SU(4) electrons at fillings 1/5, 3/5 and 3/2 of graphene's N = 1 Landau level, with Rytova–Keldysh screening

Electrons with four degenerate flavours on the infinite plane are confined to graphene's N = 1 Landau level, with ν particles per flux quantum. Lengths are in magnetic lengths ℓ, and energies in e²/ℓ. The sheet is polarizable, with screening length 0.5. The pair potential is v(r) = ∫₀^∞ exp(−z) dz/√(r² + 0.25z²), with transform v̂(k) = 2π/(k(1 + 0.5k)). The level's form factor is F = 1 − (1/4)x, with x = k². We bound ε, the least interaction energy per particle less the uniform mean field, over all flavour states, in this projected model.

Bounds are rounded outwards: lower ones and their terms down, and upper ones (the trial states' energies) up. Gaps and percentages come from the printed numbers.

The guiding centres Rⱼ have a structure factor s = ⟨|Σⱼ exp(ik·Rⱼ)|²⟩/N ≥ 0, averaged over angles and without the mean density's peak. Write x = k² and [f] = ∫s f exp(−x/2) dx. A particle has on average aₘ = 2ν − 2(−1)ᵐ + [Lₘ] ≥ 0 partners of relative angular momentum m, with Laguerre's Lₘ(x). Swapping a pair's flavours gives −(−1)ᵐ, so the SU(4) generators' structure factor, also nonnegative, has moments [Lₘ]′ = 15/2 − (5/4)aₘ for even m and −15/2 + (3/4)aₘ for odd m. With U = (1 − (1/4)x)² v̂/(4π), ε = ε₀ + [U]/2, where ε₀ = −½∫U exp(−x/2) dx = −0.344993, rounded down. Since s ≥ 0, any W ≤ U has [W] ≤ [U], and any Y ≥ 0 has [Y] ≥ 0. A certificate is a W whose moment the constraints bound from below. Interval arithmetic proves each inequality for all x > 0.

ν = 1/5.
W = 0.182L₀ + 0.09L₁ + 0.038L₂ + 0.011L₃ = 0.321 − 0.199x + 0.071x²/2 − 0.011x³/6 ≤ U

x | 0.5 | 1 | 1.8 | 4 | 7.6 | 10 | 15
U | 0.4000 | 0.1875 | 0.0675 | 0 | 0.0618 | 0.1378 | 0.3325
W | 0.2301 | 0.1557 | 0.0671 | −0.0243 | 0.0543 | 0.0477 | −0.8640

So [W] = 0.238 − 0.642ν + 0.182a₀ + 0.09a₁ + 0.038a₂ + 0.011a₃, and ε ≥ −0.34500 + 0.05480 = −0.29020.

ν = 3/5. No short certificate was found that gains much.

ν = 3/2. No short certificate was found that gains much.

Upper bounds come from Hartree–Fock states with full flavours and one partly filled. Uniform occupation f of a flavour gives its particles fε₀.

State | ν = 1/5 | ν = 3/5 | ν = 3/2
uniform occupation | −0.0689 | −0.2069 | −0.2874
stripes | −0.2277 (period 5.2) | −0.2991 (period 4.3) | −0.3264 (period 4.3)
triangular Wigner crystal | −0.2643 | −0.3112 (of holes) | −0.3293
triangular crystal of 2-particle bubbles | −0.1931 | −0.3003 (of holes) | −0.3278
triangular crystal of 3-particle bubbles | – | −0.2832 (of holes) | −0.3237

Optimized lower bounds follow, first from the pair constraints up to a given m, and last with one group of them left out.

Constraints | ν = 1/5 | ν = 3/5 | ν = 3/2 | Time
s ≥ 0 alone | −0.3450 | −0.3450 | −0.3450 | –
m ≤ 1 | −0.3252 | −0.3450 | −0.3450 | 0.05 s
m ≤ 3 | −0.2893 | −0.3450 | −0.3450 | 0.06 s
m ≤ 5 | −0.2817 | −0.3450 | −0.3450 | 0.07 s
m ≤ 7 | −0.2805 | −0.3450 | −0.3450 | 0.09 s
m ≤ 11 | −0.2805 | −0.3450 | −0.3450 | 0.1 s
m ≤ 15 | −0.2804 | −0.3450 | −0.3450 | 0.2 s
m ≤ 19 | −0.2802 | −0.3450 | −0.3450 | 0.2 s
m ≤ 18 without aₘ ≥ 0 | −0.3450 | −0.3450 | −0.3450 | –
m ≤ 19 without the flavour channel | −0.2802 | −0.3450 | −0.3450 | –

With gaps relative to the best trial energy:
At ν = 1/5, −0.2802 ≤ ε ≤ −0.2643 (6.0%); at maximal polarization, the pair constraints of the one partly filled flavour give ε ≥ −0.2801.
At ν = 3/5, −0.3450 ≤ ε ≤ −0.3112 (11%); at maximal polarization, the pair constraints of the one partly filled flavour give ε ≥ −0.3376.
At ν = 3/2, −0.3450 ≤ ε ≤ −0.3293 (4.8%); at maximal polarization, the pair constraints of the one partly filled flavour give ε ≥ −0.3443.